A two-electron InN quantum dot in a magnetic field

Two electrons move in a continuous plane with ħω₀ = 10 meV of parabolic confinement and a perpendicular field of 10 T. InN is modelled by one band with m* = 0.07, dielectric constant 15 and |g*| = 1.7, taking 1 hartree = 27211.4 meV and μ_B = 0.057884 meV/T as exact. Is the ground state a singlet or a triplet?

Bounds on ε, on energies and on the fields at which levels change order are rounded outwards (lower ones down, upper ones up). Percentages come from the printed bounds.

In meV, ½ħω_c = 0.057884 × 10/0.07 = 8.269143, ħω = √(10² + 8.269143²) = 12.97608, and the effective hartree is 27211.4 × 0.07/15² = 8.465769. So the relative motion is p² + r²/4 + λ/r with λ = √(8.465769/12.97608) = 0.8077211. If λ/r raises its lowest level of angular momentum m by ε, the energy is 12.97608(2 + m + ε) − 8.269143m, less 1.7 × 0.057884 × 10 = 0.984028 for the triplets of odd m. Only m ≥ 0 can win.

In the free state, Bazley gives ε ≥ min(λ/⟨r⟩, 2), and first order ε ≤ λ⟨r⟩/(2m + 1). The tangent 1/r ≥ 3/2a − r²/2a³ leaves an oscillator.
m | ⟨r⟩ | Bazley | a | tangent | first order
0 | √(π/2) | 0.644 | 1.6 | 0.7572 + 1(√0.6056 − 1), so 0.535 | 1.013
1 | (3/2)√(π/2) | 0.429 | 2.1 | 0.5769 + 2(√0.8256 − 1), so 0.394 | 0.507
2 | (15/8)√(π/2) | 0.343 | 2.5 | 0.4846 + 3(√0.8966 − 1), so 0.325 | 0.380

Now let f be that state times n powers of r. Rayleigh–Ritz gives upper bounds, and the inner projection λ/r ≥ λ|g⟩⟨g|r|g⟩⁻¹⟨g|, on the functions g = (free Hamiltonian − energy)f, gives lower ones.
m | at λ = 0 | simple bounds | n = 8
0 | 25.952 | [34.308, 39.097] | [36.82120, 36.82121]
1 | 29.675 | [35.241, 36.254] | [35.98378, 35.98379]
2 | 35.366 | [39.816, 40.297] | [40.20075, 40.20076]
The tangent at a = 2.9 puts m = 3 above 42.761 even with the Zeeman term, and rises by about 4.3 for each further m. So the ground state is the m = 1 triplet, with the m = 0 singlet 0.83741 to 0.83743 meV higher. Of the listed m, the simple bounds would leave m = 0 and 1 open.

The first five m have these energies at other fields, where a higher m may lie lower.
B (T) | ħω | λ | m = 0 | m = 1 | m = 2 | m = 3 | m = 4
0 | √(100 + 0²) = 10.00 | 0.9201 | [29.337, 29.338] | [35.508, 35.509] | [44.233, 44.234] | [53.557, 53.558] | [63.125, 63.126]
2.5 | √(100 + 2.0673²) = 10.211 | 0.9105 | [29.875, 29.876] | [33.890, 33.891] | [40.990, 40.991] | [48.205, 48.206] | [56.158, 56.159]
5 | √(100 + 4.135²) = 10.82 | 0.8845 | [31.421, 31.422] | [33.576, 33.577] | [39.422, 39.423] | [44.912, 44.913] | [51.640, 51.641]
15 | √(100 + 12.404²) = 15.933 | 0.7289 | [44.100, 44.101] | [40.935, 40.936] | [44.290, 44.291] | [45.479, 45.480] | [49.934, 49.935]
20 | √(100 + 16.54²) = 19.33 | 0.6618 | [52.316, 52.317] | [47.226, 47.227] | [50.149, 50.150] | [50.013, 50.014] | [54.162, 54.163]
30 | √(100 + 24.81²) = 26.75 | 0.5626 | [69.912, 69.913] | [61.647, 61.648] | [64.353, 64.354] | [62.208, 62.209] | [66.382, 66.383]

These selected pairs of levels provably change order:
m | n | between (T) | width/upper end | time
0 and 1 | 2 | 8.425 and 8.479 | 0.64% | 0.33 s
0 and 1 | 3 | 8.4546 and 8.4572 | 0.031% | 0.31 s
0 and 1 | 4 | 8.45597 and 8.45614 | 0.0020% | 0.27 s
0 and 1 | 6 | 8.45605 and 8.45606 | 0.00012% | 0.26 s
1 and 3 | 8 | 33.55257 and 33.55258 | 3.0×10⁻⁵% | 0.28 s